Ten impenetrable particles of unequal masses

Point particles of masses 4, 4, 4, 4, 4, 3, 6, 4, 3 and 6 keep that order in a hard box of length 1. H = −Σ(1/mᵢ)∂ᵢ², and ψ vanishes at every contact, so this is a billiard in a 10-simplex. Bound its ground energy E, in units of π².

Bounds are rounded outwards (lower ones down, upper ones up). Percentages come from the printed bounds.

Equal masses m are free fermions with E = 385/m, and adding mass lowers E, so 385/6 ≤ E ≤ 385/3.

Let s₀, …, s₁₀ be the gaps. Their product φ is positive, and its local energy Hφ/φ, whose minimum is a lower bound (Barta), is 1/(2s₀s₁) + 1/(2s₁s₂) + 1/(2s₂s₃) + 1/(2s₃s₄) + 1/(2s₄s₅) + 2/(3s₅s₆) + 1/(3s₆s₇) + 1/(2s₇s₈) + 2/(3s₈s₉) + 1/(3s₉s₁₀). Apply AM–GM with the weights (8, 6, 6, 6, 6, 7, 5, 6, 7, 7)/64. The resulting monomial is least at s = (8, 14, 12, 12, 12, 13, 12, 11, 13, 14, 7)/128, so π²E ≥ 8×64³/(7⁷·8⁸·11¹¹·12⁴⁸·13²⁶·14²⁸·21¹⁴·24³⁰·30⁵·32⁸·42⁷)^(1/64), or E ≥ 57.85.

Dropping the kinetic energy of every (k + 1)-th particle turns it into a wall that may stand anywhere. A block between walls costs e/length², and by Hölder the blocks together cost at least (Σ∛e)³. Unequal blocks are triangles and tetrahedra, certified by finite elements. Their e and all cube roots are rounded down.

k | frozen particles | blocks' masses and e | cost
1 | 1, 3, 5, 7, 9 | (4) 1/4; (4) 1/4; (3) 1/3; (4) 1/4; (6) 1/6 | (0.629 + 0.629 + 0.693 + 0.629 + 0.550)³ ≥ 30.66
1 | 2, 4, 6, 8, 10 | (4) 1/4; (4) 1/4; (4) 1/4; (6) 1/6; (3) 1/3 | (0.629 + 0.629 + 0.629 + 0.550 + 0.693)³ ≥ 30.66
2 | 1, 4, 7, 10 | (4, 4) 5/4; (4, 3) 1.450; (4, 3) 1.450 | (1.077 + 1.131 + 1.131)³ ≥ 37.22
2 | 2, 5, 8 | (4) 1/4; (4, 4) 5/4; (3, 6) 1.214; (3, 6) 1.214 | (0.629 + 1.077 + 1.066 + 1.066)³ ≥ 56.53
2 | 3, 6, 9 | (4, 4) 5/4; (4, 4) 5/4; (6, 4) 1.031; (6) 1/6 | (1.077 + 1.077 + 1.010 + 0.550)³ ≥ 51.23
3 | 1, 5, 9 | (4, 4, 4) 7/2; (3, 6, 4) 3.506; (6) 1/6 | (1.518 + 1.519 + 0.550)³ ≥ 46.15
3 | 2, 6, 10 | (4) 1/4; (4, 4, 4) 7/2; (6, 4, 3) 3.419 | (0.629 + 1.518 + 1.506)³ ≥ 48.74
3 | 3, 7 | (4, 4) 5/4; (4, 4, 3) 3.888; (4, 3, 6) 3.381 | (1.077 + 1.572 + 1.500)³ ≥ 71.42
3 | 4, 8 | (4, 4, 4) 7/2; (4, 3, 6) 3.381; (3, 6) 1.214 | (1.518 + 1.500 + 1.066)³ ≥ 68.11

Each particle moves in k of its k + 1 rows, so E ≥ 30.66 + 30.66 ≥ 61.32, E ≥ (37.22 + 56.53 + 51.23)/2 ≥ 72.49 and E ≥ (46.15 + 48.74 + 71.42 + 68.11)/3 ≥ 78.14. From above, try Πsᵃ, with a power a for each gap.

gap | adjacent Σ1/m | a | Σ(1/m)/(2a − 1) | mean s
s₀ | 1/4 | 5/4 | 1/6 | 3.5/42.5 = 0.082
s₁ | 1/4 + 1/4 = 1/2 | 3/2 | 1/4 | 4/42.5 = 0.094
s₂ | 1/4 + 1/4 = 1/2 | 3/2 | 1/4 | 4/42.5 = 0.094
s₃ | 1/4 + 1/4 = 1/2 | 3/2 | 1/4 | 4/42.5 = 0.094
s₄ | 1/4 + 1/4 = 1/2 | 3/2 | 1/4 | 4/42.5 = 0.094
s₅ | 1/4 + 1/3 = 7/12 | 3/2 | 7/24 | 4/42.5 = 0.094
s₆ | 1/3 + 1/6 = 1/2 | 3/2 | 1/4 | 4/42.5 = 0.094
s₇ | 1/6 + 1/4 = 5/12 | 3/2 | 5/24 | 4/42.5 = 0.094
s₈ | 1/4 + 1/3 = 7/12 | 3/2 | 7/24 | 4/42.5 = 0.094
s₉ | 1/3 + 1/6 = 1/2 | 3/2 | 1/4 | 4/42.5 = 0.094
s₁₀ | 1/6 | 1 | 1/6 | 3/42.5 = 0.071

With Σ(2a + 1) = 42.5 and the fourth column's sum, Dirichlet's integral gives π²E ≤ 41.5×40.5×(21/8)/4. A polynomial factor improves on it:

degree | terms | E ≤ | excess over 78.14 | time
0 | 1 | 111.8 | 43% | 8 ms
1 | 11 | 111.2 | 42% | 8 ms
2 | 66 | 103.0 | 32% | 20 ms
3 | 286 | 101.1 | 29% | 0.3 s

So 78.14 ≤ E ≤ 101.1, where the lower bound is that of k = 3. The last trial state has the mean gaps (0.075, 0.094, 0.095, 0.095, 0.096, 0.100, 0.095, 0.090, 0.099, 0.094, 0.067).